9 repelling beads joined by 10 springs

Classical beads a to i move in three dimensions. Each of the springs ab, bc, bf, bh, cd, ci, de, df, dh, fg has the energy r²/2, and each of the 36 pairs of beads adds 1/r³, r being their distance. Springs can cross. Enclose the lowest energy E₀.

Bounds are rounded outwards (lower ones down, upper ones up), the best c down, and energies in other dimensions up. Gaps come from the printed bounds.

For any w > 0, 1/r³ ≥ m(w) − wr²/2 with m = (5/2)(w/3)^(3/5), and equality at w = 3/r⁵. Giving each pair a weight w leaves Σ m(w) plus a quadratic form in the positions, with the matrix Ω = L − L(w), where L is the springs' graph Laplacian and L(w) that of the weights. So Ω ⪰ 0 proves E₀ ≥ Σ m(w).

Equal weights. The degrees are 1, 4, 3, 4, 1, 3, 1, 2, 1, and det(λ − L) = λ(λ² − 4λ + 2)(λ² − 5λ + 3)(λ⁴ − 11λ³ + 37λ² − 46λ + 18). Its lowest nonzero root, 0.5858, must cover the eigenvalue 9w of L(w), so w = 0.06508 (rounded down) and E₀ ≥ 9.03.

Paths. There are 10, 14, 10, 2 pairs at graph distances D = 1, 2, 3, 4. Try w = c/D⁵. By Cauchy–Schwarz a pair's r² is at most D times the sum of r² along a shortest path, so it loads each spring there by c/D⁴, shared equally among such paths. The loads, divided by c, are
bc bf cd df: 1 + (10/3)/16 + (19/6)/81 + (5/6)/256 = 1.2507
ab de: 1 + 3/16 + 3/81 + 1/256 = 1.2284
ci fg: 1 + 2/16 + 4/81 + 1/256 = 1.1783
bh dh: 1 + (7/3)/16 + (5/3)/81 + (1/3)/256 = 1.1677
Loads up to 1 keep Ω ⪰ 0, so c ≈ 0.7996. The unrounded c gives m ≈ 1.1308, 0.1413, 0.0419, 0.0177 and E₀ ≥ 13.74. Testing Ω directly allows c = 0.857, for 14.32.

Free weights. E is convex in the Gram matrix of the beads, so its minimum in 8 dimensions is easy to find, and its unrounded distances give the best w, here rounded down.
pairs | D | r | w | m
ab de | 1 | 1.320 | 0.749 | 1.0873
bc bf cd df | 1 | 1.363 | 0.637 | 0.9866
bh dh | 1 | 1.330 | 0.721 | 1.0627
ci fg | 1 | 1.301 | 0.805 | 1.1354
ac af ce ef | 2 | 2.425 | 0.0357 | 0.1751
ah eh | 2 | 2.333 | 0.0433 | 0.1966
bd | 2 | 1.645 | 0.249 | 0.5615
bg bi dg di | 2 | 2.526 | 0.0291 | 0.1549
cf | 2 | 1.899 | 0.121 | 0.3642
ch fh | 2 | 1.838 | 0.142 | 0.4009
ad be | 3 | 2.962 | 0.0131 | 0.0959
ag ai eg ei | 3 | 3.246 | 0.00832 | 0.0731
cg fi | 3 | 3.107 | 0.0103 | 0.0831
gh hi | 3 | 3.031 | 0.0117 | 0.0897
ae | 4 | 4.275 | 0.0021 | 0.0320
gi | 4 | 4.191 | 0.00231 | 0.0339
Ω has the diagonal 0.104, 0.936, 0.576, 0.936, 0.104, 0.576, 0.096, 0.164, 0.096, and exact elimination finds only the positive pivots 0.104, 0.333, 0.333, 0.644, 0.002, 0.235, 0.0008, 0.0008. So E₀ ≥ 14.853. Weights of 14 digits (<0.01 s) give 14.864725, and with the best of 150 descents in 3D,
14.864725 ≤ E₀ ≤ 14.864726.

Relative to the upper bound, the gap is 39% with equal weights, 7.6% with paths, 3.7% with the best c and under 0.0001% with free weights. The relaxed optimum spans 3 dimensions (numerically), with Σx² = 10.6, 10.5, 3.81 along its principal axes. The best energies found in 1D (32.2428) and in 2D (16.1251) obey the same bound.